The 5gγ level of ClH¹⁷⁺ at R = 0.4 bohr

An electron in ℝ³ has H = −½Δ − 17/r_A − 1/r_B in atomic units, with A and B fixed 0.4 apart. In ξ = (r_A+r_B)/0.4 and η = (r_B−r_A)/0.4, 5gγ has axial angular momentum m = 4, no node in ξ and no node in η. We enclose the 5gγ eigenvalue E.

Bounds are rounded outwards (lower ones down, upper ones up). Gaps and percentages come from the printed numbers, unless stated otherwise.

At R = 0 the level is the 5g state of charge 18, at −162/25. At large R, 5gγ becomes A's n = 5 parabolic state with n₁ = 0, n₂ = 0, at −289/50. The united-atom series −162/25 + (1224/6875)R² estimates −6.4515, without proof.

With E = −(25/2)p², 2r_Ar_B(H−E) splits into
X = −∂(ξ²−1)∂ + 16/(ξ²−1) + p²(ξ²−1) − 7.2ξ on ξ > 1 and Y = −∂(1−η²)∂ + 16/(1−η²) + p²(1−η²) − 6.4η on |η| < 1.
Let α be X's lowest eigenvalue, and β Y's lowest. Both grow with p, and they cancel at the p of 5gγ. So any p and λ with α ≥ λ ≥ −β prove E ≥ −(25/2)p², and the reverse inequalities prove the reverse.

For a lower bound take p = 0.72 and λ = −20.05, and put ν = 7.2/2p = 5 and x = 1.44(ξ−1). Expand in Laguerre functions, f = x² e^(−x/2) Σ cₖLₖ⁽⁴⁾(x), whose squared norms go as the binomials C(k+4,4). X is the diagonal 2.88(k+5/2) − ν(ν−1) − 7.2, plus D†D with D = x d/dx + x/2 − 4, minus 11.52/(x+2.88). D†D is a sum of squares that link neighbouring k. The last term is −4 plus more squares, since f²x/(x+2.88) is the minimum of (f−d)² + xd²/2.88 over a second series d with coefficients dₖ. Dropping the squares that reach k ≥ 3 can only lower X + 20.05. It leaves a diagonal tail ≥ 4.69 and this form, exact in the proof and rounded here:
−3.95c₀² − 5.35c₁² + 27.15c₂² + (2c₀ + 5c₁)² + 5(c₁ + 6c₂)² + 4(c₀ − d₀)² + 20(c₁ − d₁)² + 60(c₂ − d₂)² + 6.944(d₀ − d₁)² + 41.67(d₁ − d₂)².
Gaussian elimination, here and below on the exact form, gives the pivots 10.9 (d₀), 2.59 (c₀), 61.7 (d₁), 4.33 (c₁), 62.6 (d₂), 56.8 (c₂). Each negative one counts an eigenvalue under λ, and with no negative pivot, α ≥ −20.05.

On series Σ (2l+1)uₗPₗ⁽⁴⁾(η) of associated Legendre functions, Y − 20.05 has the form Σ C(l+4,8)[(2l+1)(l²+l−26.45)uₗ² + 6.4(l+5)(uₗ−uₗ₊₁)² + 0.5184(l+5)(l+6)(uₗ−uₗ₊₂)²/(2l+3)]. Dropping the squares that reach l ≥ 8 leaves a tail ≥ 45.55 and this symmetric 4×4 band matrix:
l | diagonal | to l+1 | to l+2 | pivot
4 | 3.791 | −57.6 | −4.241 | 3.79
5 | 1025 | −576 | −39.48 | 149
6 | 12845 | −3168 | – | 10096
7 | 76344 | – | – | 75230
With no negative pivot, β ≥ 20.05 and E ≥ −(25/2)(0.72)² ≥ −6.480.

For an upper bound keep every square, but set the coefficients with k ≥ 3 or l ≥ 8 to zero, which can only raise α and β. At p = 0.715, λ = −20.2 and ν = 720/143, X + 20.2 gives
−4.166c₀² − 6.530c₁² + 23.31c₂² + (2.035c₀ + 5c₁)² + 5(1.035c₁ + 6c₂)² + 15(0.03497c₂)² + 4(c₀ − d₀)² + 20(c₁ − d₁)² + 60(c₂ − d₂)² + 6.993(d₀ − d₁)² + 41.96(d₁ − d₂)² + 146.9d₂²,
which is about −10 at (d₀, c₀, d₁, c₁, d₂, c₂) = (6, 18, −1, −5, 0, 1), so α < −20.2. Y − 20.2 gives Σ C(l+4,8)[(2l+1)(l²+l−26.6)uₗ² + 6.4(l+5)(uₗ−uₗ₊₁)² + 0.511225(l+5)(l+6)(uₗ−uₗ₊₂)²/(2l+3)], which is about −30 at (u₄, u₅, u₆, u₇) = (12, 1, 0, 0). So β < 20.2 and E < −6.390.

Keeping N Laguerre and L Legendre terms, and tuning p, gives these bounds on E. The spreads are the distances between the two bounds on α, and on β, at the true p.
N | L | α spread | β spread | lower | upper | gap/(−E) | time
0 | 0 | – | – | −10.5 | none | – | 8 ms
2 | 2 | 0.5 | 0.9 | −6.78 | −6.40 | 5.9% | 10 ms
3 | 4 | 2×10⁻⁶ | 0.0002 | −6.453392 | −6.453331 | 0.00095% | 6 ms
3 | 6 | 2×10⁻⁶ | 7×10⁻⁹ | −6.45333212 | −6.45333161 | 7.9×10⁻⁶% | 6 ms
The first row, with no squares, solves 10p + 3.6/p − 12.96/p² = −2.4. With long cuts but one whole group of squares omitted, the bound is −8.59 without 6.4(1−η) (33% too low), −7.29 without the differences of the dₖ (13% too low), −6.89 without D†D (6.8% too low) and −6.59 without p²(1−η²) (2.1% too low). The estimate −6.4515 was 0.028% too high.

Uncertified, the eigenfunctions of X and Y for 5gγ have ⟨ξ⟩ = 6.471, ⟨ξ²⟩ = 46.12, ⟨η⟩ = 0.115 and ⟨η²⟩ = 0.101. So ⟨1/r_A⟩ = 5(6.471 + 0.115)/(46.12 − 0.101) = 0.716, ⟨1/r_B⟩ = 5(6.471 − 0.115)/(46.12 − 0.101) = 0.691. Their unrounded values give ⟨−½Δ⟩ = 6.40 and, by the virial theorem, dE/dR = 0.13.

Changing the number of ξ nodes from 0, cuts that reach a gap of 0.01% before rounding give:
level | ξ, η nodes | p | N | L | E
5gγ | 0, 0 | 0.72 | 3 | 4 | [−6.4534, −6.4533]
6gγ | 1, 0 | 0.60 | 7 | 4 | [−4.4847, −4.4846]
7gγ | 2, 0 | 0.51 | 14 | 4 | [−3.2966, −3.2964]
8gγ | 3, 0 | 0.45 | 24 | 4 | [−2.5249, −2.5248]
9gγ | 4, 0 | 0.40 | 38 | 4 | [−1.9955, −1.9954]
Written as −324/(2(n−δ)²), their midpoints have the quantum defects δ ≈ −0.010, −0.010, −0.010, −0.010 and −0.010.